The best order of 7 unequal ions in a linear harmonic trap

7 classical particles move on the x axis: 3 of kind A (charge q = 3, trap energy x²), 3 of kind B (charge q = 4, trap energy 1.5x²) and 1 of kind C (charge q = 4, trap energy 2x²). A pair at distance r adds qq′/r. Find the order in the ground state, and enclose its energy E₀.

Bounds, including the cost of other orders, are rounded outwards (lower ones down, upper ones up), and the closest rival's energy down and its slack up. Percentages come from the printed bounds.

Clusters first. Write each trap energy as kx²/2. The k total 19, so Lagrange's identity bounds the trap energy below by Σ_pairs kk′r²/38, and each pair can be minimized alone.
pair | number | energy | best r | minimum
AA | 3 | (2/19)r² + 9/r | 3.497 | 3.8609
AB | 9 | (3/19)r² + 12/r | 3.362 | 5.3540
AC | 3 | (4/19)r² + 12/r | 3.055 | 5.8928
BB | 3 | (9/38)r² + 16/r | 3.233 | 7.4245
BC | 3 | (6/19)r² + 16/r | 2.937 | 8.1717
So E₀ ≥ 124.23. The sum of a triple's three such pair energies has the minimum (certified as below) AAA 12.923 (×1), ABA 15.927 (×9), ACA 16.651 (×3), ABB 20.001 (×9), ACB 20.825 (×9), BBB 24.851 (×1), BCB 25.739 (×3). Each pair lies in 5 triples, and dividing the total by 5 gives E₀ ≥ 135.14. The 35 clusters of 4, divided by 10, give 145.05. The 21 clusters of 5, divided by 10, give 152.45.

In a fixed order each pair energy is convex in x′ − x, so it lies above its tangent at trial positions, a constant force qq′/r². The particles then decouple. With G the net force on one from the others, minimizing kx²/2 − Gx gives E ≥ E_trial − Σ (kx − G)²/(2k) for that whole order. Take AABCBBA at −4.11, −2.76, −1.47, −0.17, 1.12, 2.48, 4.01. For each later particle, a row gives the distance, the pair energy and the force on that particle.
A₁ | 1.35, 6.667, 4.938 | 2.64, 4.545, 1.722 | 3.94, 3.046, 0.773 | 5.23, 2.294, 0.439 | 6.59, 1.821, 0.276 | 8.12, 1.108, 0.136
A₂ | 1.29, 9.302, 7.211 | 2.59, 4.633, 1.789 | 3.88, 3.093, 0.797 | 5.24, 2.29, 0.437 | 6.77, 1.329, 0.196
B₃ | 1.3, 12.308, 9.467 | 2.59, 6.178, 2.385 | 3.95, 4.051, 1.025 | 5.48, 2.19, 0.4
C₄ | 1.29, 12.403, 9.615 | 2.65, 6.038, 2.278 | 4.18, 2.871, 0.687
B₅ | 1.36, 11.765, 8.651 | 2.89, 4.152, 1.437
B₆ | 1.53, 7.843, 5.126
particle | G | kx | slack
A₁ | −8.284 | −8.22 | 0.0010
A₂ | −5.492 | −5.52 | 0.00020
B₃ | −4.344 | −4.41 | 0.00073
C₄ | −0.551 | −0.68 | 0.0021
B₅ | 3.148 | 3.36 | 0.0075
B₆ | 7.541 | 7.44 | 0.0017
A₇ | 7.982 | 8.02 | 0.00036
The rows' pair energies sum to 19.481 + 20.647 + 24.727 + 21.312 + 15.917 + 7.843, and the trap adds 54.996. The minimum for AABCBBA is therefore in [164.909, 164.923].

trial for AABCBBA | lower | upper | gap/E₀
equal spacing 1.4 from −4.3, matched to the equilibrium | 162.5 | 165.6 | 1.9%
equilibrium rounded to 0.1 | 164.63 | 164.96 | 0.20%
equilibrium rounded to 0.01 | 164.909 | 164.923 | 0.0085%
equilibrium rounded to 0.001 | 164.92180 | 164.92192 | 7.3×10⁻⁵%
Measured from the final upper bound, the cluster bounds leave 25%, 18%, 12% and 7.6%.

The closest rival, AABBCBA, taken at −4.16, −2.81, −1.52, −0.24, 1.02, 2.41, 3.95, has the unbalanced forces 0.017, 0.075, −0.19, 0.043, 0.064, 0.024, −0.024, so it can't go below its energy less its slack, 165.473 − 0.009 = 165.464. Certifying all 70 orders (up to reflection) at their equilibria, in interval arithmetic, took 0.1 s. The table has the lowest 14 and the highest two.
rank | order | spacings | E, at least
1 | AABCBBA | 1.36, 1.29, 1.30, 1.28, 1.37, 1.53 | 164.92190
2 | AABBCBA | 1.35, 1.28, 1.29, 1.26, 1.39, 1.54 | 165.472
3 | AACBBBA | 1.37, 1.32, 1.26, 1.27, 1.36, 1.52 | 165.911
4 | ABACBBA | 1.51, 1.22, 1.17, 1.28, 1.36, 1.52 | 165.917
5 | ABABCBA | 1.50, 1.22, 1.16, 1.25, 1.39, 1.53 | 166.49
6 | AABCBAB | 1.35, 1.29, 1.30, 1.27, 1.24, 1.36 | 166.73
7 | ABBACBA | 1.51, 1.35, 1.14, 1.13, 1.38, 1.53 | 166.82
8 | AABBCAB | 1.35, 1.28, 1.28, 1.26, 1.26, 1.37 | 167.25
9 | AAACBBB | 1.34, 1.15, 1.20, 1.26, 1.32, 1.52 | 167.27
10 | AAABCBB | 1.33, 1.14, 1.18, 1.26, 1.34, 1.53 | 167.39
11 | AABCABB | 1.35, 1.29, 1.29, 1.15, 1.19, 1.50 | 167.50
12 | AABBBCA | 1.35, 1.28, 1.28, 1.26, 1.29, 1.58 | 167.70
13 | ABACBAB | 1.51, 1.22, 1.17, 1.27, 1.23, 1.36 | 167.73
14 | AACBBAB | 1.37, 1.32, 1.26, 1.26, 1.23, 1.35 | 167.74
69 | BBBAAAC | 1.49, 1.29, 1.11, 1.00, 1.03, 1.20 | 176.96
70 | BBAAABC | 1.48, 1.15, 1.00, 0.99, 1.12, 1.34 | 177.60
The first equilibrium's energy is at most 164.92191. So 164.92190 ≤ E₀ ≤ 164.92191, and the ground state is AABCBBA. Any inequivalent order costs at least 0.55 more, about 0.33% of E₀.